Two-mode Dicke model of 4 + 20 qubits

Qubits with Pauli matrices X, Y, Z form groups of N = 4 and 20, and Σₛ sums over group s. They couple to two untruncated modes through q = a + a†, q′ = b + b† and yₛ = ΣₛXᵢ/√Nₛ. In units of a's quantum,
H = a†a + 4b†b + 0.25Σ₁Zᵢ + 2Σ₂Zᵢ + 0.3qy₁ + 0.6qy₂ + 0.3q′y₂.
Enclose the ground energy E over all spin sectors, and ⟨q²⟩.

Bounds are rounded outwards (lower ones down, upper ones up), and product states' energies are rounded up. Gaps come from the printed numbers.

With |A|² = A†A, a†a = |a − a†|²/4 + q²/4 − 1/2, so the commuting coordinates x = (q, q′, y₁, y₂) have the potential xᵀKx/4, with K = [1, 0, 0.6, 1.2; 0, 4, 0, 0.6; 0.6, 0, 0, 0; 1.2, 0.6, 0, 0]. The qubits' splittings are Δ = 0.5, 4. If each group were an oscillator (Holstein–Primakoff), the squared frequencies would be the eigenvalues of diag(1, 4, 0.5, 4)(K + diag(0, 0, 0.5, 4)), so z⁴ − 33.25z³ + 284.55z² − 221.44z − 5.5232 = 0 and z ≈ −0.0242, 0.890, 13.8, 18.6. A negative root means that ⟨X⟩ = 0 is unstable at large N, so there is no estimate. A product state with ⟨X⟩ = 0.478, 0.062, and each mode in its best Gaussian state, gives E ≤ −41.0084. Ritz's method on 18480 permutation-symmetric states about ⟨X⟩ = 0 gives E ≤ −41.2176, a gain of C ≈ 0.209.

From below, subtract |A|²/4 for one operator A on each mode and each qubit, as if the ground state were a Gaussian in x.
For a: A = (a − a†) + 0.795q − 0.016q′ + 0.558y₁ + 0.255y₂. Its commutator leaves (0.795 − 1)/2 = −0.1025.
For b: A = 2(b − b†) − 0.032q + 1.993q′ + 0.008y₁ + 0.152y₂. Its commutator leaves (3.986 − 4)/2 = −0.007.
For a qubit of group 1: A = −icY + 0.81(X − y₁/√4) + (0.327q + 0.002q′ + 0.581y₁ − 0.019y₂)/√4. Its own X has the weight 0.81 + (0.581 − 0.81)/4 = 0.75275, so c = 0.5/0.75275 ≈ 0.66423 makes the commutator supply 0.25Z. In the sum over the group, Σ(X − y/√N)² = N − y² and its cross terms cancel, so the group costs 4(c² + 0.81²)/4 ≤ 1.0974.
For a qubit of group 2: A = −icY + 2.007(X − y₂/√20) + (0.508q + 0.151q′ − 0.066y₁ + 1.983y₂)/√20. Its own X has the weight 2.007 + (1.983 − 2.007)/20 = 2.0058, so c = 4/2.0058 ≈ 1.994217, and the cost is 20(c² + 2.007²)/4 ≤ 40.0248.
Let W's rows be the linear forms in x that end each A. What is left of K is
K + diag(0, 0, 0.81², 2.007²) − WᵀW = [0.001958, −0.000866, 0.000187, 0.000988; −0.000866, 0.00489, 0.001788, 0.001749; 0.000187, 0.001788, 0.002755, −0.001589; 0.000988, 0.001749, −0.001589, 0.00727].
That is positive semidefinite, with the nonzero pivots 0.0020, 0.0045, 0.0020, 0.0023, so E ≥ −0.1025 − 0.007 − 1.0974 − 40.0248 = −41.2317.

With more digits, and with parts of W left out:
restriction | lower bound | gap/C | time
no x in the modes' A (adiabatic) | −43.509 | 11 | 10 ms
W diagonal | −42.922 | 8.2 | 10 ms
no q or q′ in the qubits' A | −41.601 | 1.8 | 10 ms
no y in the modes' A | −41.407 | 0.91 | 10 ms
no restriction | −41.2267 | 0.044 | 10 ms

Re-optimized squares give H + 0.05q² ≥ −41.1282 and H − 0.01q² ≥ −41.253. Subtracting E ≤ −41.2176 and dividing shows 1.788 ≤ ⟨q²⟩ ≤ 3.54 in the ground state, where a's vacuum has 1.

With one thing changed, and C taken afresh in each row:
change | product state's ⟨X⟩ | its energy | oscillator estimate | E | gap/C
mode–qubit couplings × 0.25 | 0, 0 | −41.0000000 | −41.0091146 | [−41.0091049, −41.0091007] | 4.6e-4
× 0.5 | 0, 0 | −41.000000 | −41.038715 | [−41.038464, −41.038409] | 0.0014
× 0.75 | 0, 0 | −41.00000 | −41.09968 | [−41.09709, −41.09649] | 0.0062
× 1.5 | 0.984, 0.542 | −43.497 | unstable | [−43.756, −43.641] | 0.80
× 2 | 0.997, 0.852 | −55.603 | unstable | [−55.841, −55.663] | 3.0
each N × 4 | 0.478, 0.062 | −164.033 | unstable | [−164.277, −164.258] | 0.084
each N × 20 | 0.478, 0.062 | −820.169 | unstable | [−820.424, −820.361] | 0.33